Bounds on ground-state correlations in the Hubbard model on a branched chain with four sites per cell at n = 1/4

Spin-½ electrons move on an infinite one-dimensional lattice with sites A, B, C and D in each cell. Each cell's bonds, with the far end's cell offset in brackets, are of three types:
  α: A–B, A–D
  β: A–C
  γ: C–C(1)
Coordination numbers are 3 for A and C, and 1 for B and D.

  H = −Σ_bonds t T_ij + Σ_sites U d_i,

with T_ij = Σ_σ (c†_iσ c_jσ + h.c.), n_i = n_i↑ + n_i↓ and d_i = n_i↑ n_i↓. Here t = 1 and U = 4. There are n = 1/4 electrons per site, or 1 per cell, and e is the ground-state energy per site. What can be proved about ⟨d(B0)⟩ and ⟨n(C0)⟩ and about other local means, in any ground state averaged over the translations and point symmetries of H? Sites are named by position, so B1 is site B of cell 1.

Bounds and proved ranges are rounded outwards (lower ends down, upper ends up). Percentages and ratios come from the printed numbers.

Averaging also over spin rotations changes none of the means bounded here. The state's expectation values (moments) have the given density, and obey four more kinds of constraint. Minimizing and maximizing a mean over all symmetric moments that do so is a semidefinite program, whose dual certifies the range.

Positivity: ⟨O†O⟩ ≥ 0 for every O on one bond, and for all linear combinations of the following. Operators are taken from windows: those of radius 0 to 5, counted in bonds, around the site B0 hold 1, 2, 4, 6, 10 and 18 sites. The largest supplies c_i; b_i. That of radius 3 supplies S_i; {n_i, n_i²}; c_i c_i; c†_i c_j; c_i c_j; ñ_i c_j; S_i c_j; c†_i c_j c_j; S_i S_j; S_i c_l. Here a pair i, j is a bond; l is two bonds from i; ñ_i = n_i − 1; b_iσ = (2n_i,−σ − 1)c_iσ; S is the spin. Adjoints and all spin components are included. Positivity is also imposed for all O on the sites A0 B0 D0, A0 B0 C0, A0 C0 C1 and C0 C1 C2. These involve 842 moments and give e ≥ −0.50673.

Energy: a ground state lies below every trial state. Uncorrelated sites, filled at random so as to minimize just the on-site terms, have energy 0. A Hartree–Fock state in a doubled cell (local spins up to 0.20, hardly any net spin) gives e ≤ −0.48399. Matrix-product states of bond dimension 16, 40 and 100 give e ≤ −0.49820, −0.50002 and −0.50027. So the moments' energy is held below −0.50027.

Stationarity: ⟨[H, O]⟩ = 0 for every number-conserving O. A search among O of low degree gave 57 independent equations with no new moments, raising the bound to −0.50646. Of six simple examples, the three most violated without stationarity follow. We write P_ij = c†_i↑ c†_i↓ c_j↓ c_j↑ + h.c., X_ij = Σ_σ (c†_iσ c_jσ + h.c.) n_i,−σ, Y_ij = Σ_σ (c†_iσ c_jσ + h.c.)(n_i,−σ − n_j,−σ)², S_ij = ½ c†_i σ c_j + h.c. (σ being the Pauli matrices) and R_kij = c†_k↑ c†_k↓ (c_i↓ c_j↑ + c_j↓ c_i↑) + h.c.
O = Σ_σ c†_iσ c_jσ − h.c., with i = B0, j = A0, gives after merging equivalent terms
  −2⟨n(A0)⟩ + 2⟨n(B0)⟩ − 4⟨X(A0,B0)⟩ + 4⟨X(B0,A0)⟩ + ⟨T(B0,C0)⟩ + ⟨T(B0,D0)⟩ = 0.
From the best trial state's unrounded means these terms are about −0.77, 0.23, −0.06, 0.01, 0.36 and 0.23, which cancel to two decimals. Without stationarity, the moments found at the lowest and highest ⟨d(B0)⟩ make it −0.01 and 0.07.
O = Σ_σ n_i,−σ c†_iσ c_jσ − h.c., with i = B0, j = A0, gives after merging equivalent terms
  4⟨d(B0)⟩ − ⟨n(A0) n(B0)⟩ + 4⟨S(A0)·S(B0)⟩ + 2⟨P(A0,B0)⟩ − 2⟨X(A0,B0)⟩ + 2⟨X(B0,A0)⟩ + 2⟨Y(A0,B0)⟩ + ⟨X(B0,C0)⟩ + ⟨X(B0,D0)⟩ = 0.
From the best trial state's unrounded means these terms are about 0.00068, −0.00588, −0.01564, 0.00354, −0.02802, 0.00546, 0.03348, 0.00489 and 0.00142, with sum −0.00007. Without stationarity, the moments found at the lowest and highest ⟨d(B0)⟩ make it −0.02 and 0.07.
O = Σ_σ n_i,−σ c†_iσ c_jσ − h.c., with i = C0, j = A0, gives after merging equivalent terms
  4⟨d(C0)⟩ − ⟨n(A0) n(C0)⟩ + 4⟨S(A0)·S(C0)⟩ + 2⟨P(A0,C0)⟩ − 2⟨X(A0,C0)⟩ + 2⟨X(C0,A0)⟩ + 2⟨Y(A0,C0)⟩ + 2⟨X(C0,B0)⟩ − ⟨n(C0) T(A0,C1)⟩ + 4⟨S(C0)·S(A0,C1)⟩ + 2⟨R(C0,A0,C1)⟩ = 0.
From the best trial state's unrounded means these terms are about 0.052, −0.072, −0.152, 0.029, −0.090, 0.148, 0.237, 0.083, −0.071, −0.304 and 0.140, which cancel to three decimals. Without stationarity, the moments found at the lowest and highest ⟨d(B0)⟩ make it 0.02 and −0.01.

Stability: the state is a ground state of H − μN for some chemical potential μ, so ⟨O†[H − μN, O]⟩ ≥ 0. This is imposed for linear combinations of one-site operators from the window of radius 3. Since μ is unknown, they have to conserve N. For Hermitian O it is the sum rule ⟨[O, [H, O]]⟩ ≥ 0:
  O = d(B0) gives ⟨X(B0,A0)⟩ ≥ 0;
  O = n(B0) gives ⟨T(A0,B0)⟩ ≥ 0.

The table has the proved ranges as constraints are added, and then as some are weakened again.
constraints | ⟨d(B0)⟩ | ⟨n(C0)⟩ | seconds
single bonds and energy | 0.0000 to 0.0325 | 0.136 to 0.837 | 0.1
positivity and energy | 0.0000 to 0.0028 | 0.290 to 0.500 | 7
+ stationarity | 0.0000 to 0.0018 | 0.354 to 0.435 | 7
+ stability | 0.0000 to 0.0018 | 0.354 to 0.435 | 7
all four, with the mean-field ceiling −0.48399 | 0.0000 to 0.0058 | 0.296 to 0.469 | 6
no energy ceiling | 0.0000 to 0.1546 | 0.000 to 0.773 | 5
no energy ceiling and no stability | 0.0000 to 0.2234 | 0.000 to 0.897 | 6
For ⟨n(C0)⟩, stationarity narrows the range by 61%. With no ceiling it is 9.5 times as wide, and there stability cuts 14% of the range.

With all constraints, the proved ranges are these, beside uncertified values.
mean | bonds apart | proved range | best trial state | mean field
⟨n(C0)⟩ | 0 | 0.354 to 0.435 | 0.383 | 0.329
⟨n(A0)⟩ | 0 | 0.351 to 0.408 | 0.386 | 0.416
⟨n(B0)⟩ | 0 | 0.104 to 0.122 | 0.116 | 0.128
⟨d(B0)⟩ | 0 | 0.0000 to 0.0018 | 0.0002 | 0.0003
⟨d(C0)⟩ | 0 | 0.007 to 0.021 | 0.013 | 0.022
⟨d(A0)⟩ | 0 | 0.0016 to 0.0093 | 0.0046 | 0.0051
⟨T(A0,B0)⟩ | 1 | 0.377 to 0.439 | 0.418 | 0.459
⟨T(A0,C0)⟩ | 1 | 0.625 to 0.744 | 0.681 | 0.660
⟨T(C0,C1)⟩ | 1 | 0.481 to 0.666 | 0.556 | 0.467
⟨S(A0)·S(C0)⟩ | 1 | −0.071 to −0.014 | −0.038 | −0.018
⟨S(C0)·S(C1)⟩ | 1 | −0.073 to −0.005 | −0.036 | −0.026
⟨S(A0)·S(B0)⟩ | 1 | −0.012 to 0.000 | −0.004 | −0.002
⟨n(C0) n(C1)⟩ | 1 | 0.061 to 0.164 | 0.106 | 0.081
⟨n(A0) n(B0)⟩ | 1 | 0.001 to 0.016 | 0.006 | 0.003
⟨n(A0) n(C0)⟩ | 1 | 0.038 to 0.111 | 0.072 | 0.048
⟨P(A0,C0)⟩ | 1 | 0.006 to 0.025 | 0.015 | 0.020

The sign of the spin correlation is antiferromagnetic for ⟨S(A0)·S(C0)⟩ and ⟨S(C0)·S(C1)⟩, and left open for ⟨S(A0)·S(B0)⟩. The ranges prove, for instance, ⟨n(C0)⟩ > ⟨n(B0)⟩, ⟨n(A0)⟩ > ⟨n(B0)⟩, ⟨d(C0)⟩ > ⟨d(B0)⟩ and ⟨T(A0,C0)⟩ > ⟨T(A0,B0)⟩. They exclude the mean-field value of ⟨n(C0)⟩, ⟨n(A0)⟩, ⟨n(B0)⟩, ⟨d(C0)⟩, ⟨T(A0,B0)⟩ and ⟨T(C0,C1)⟩. The energy itself is known to 1.2% of the 0.50027 gained over the uncorrelated sites: −0.50646 ≤ e ≤ −0.50027.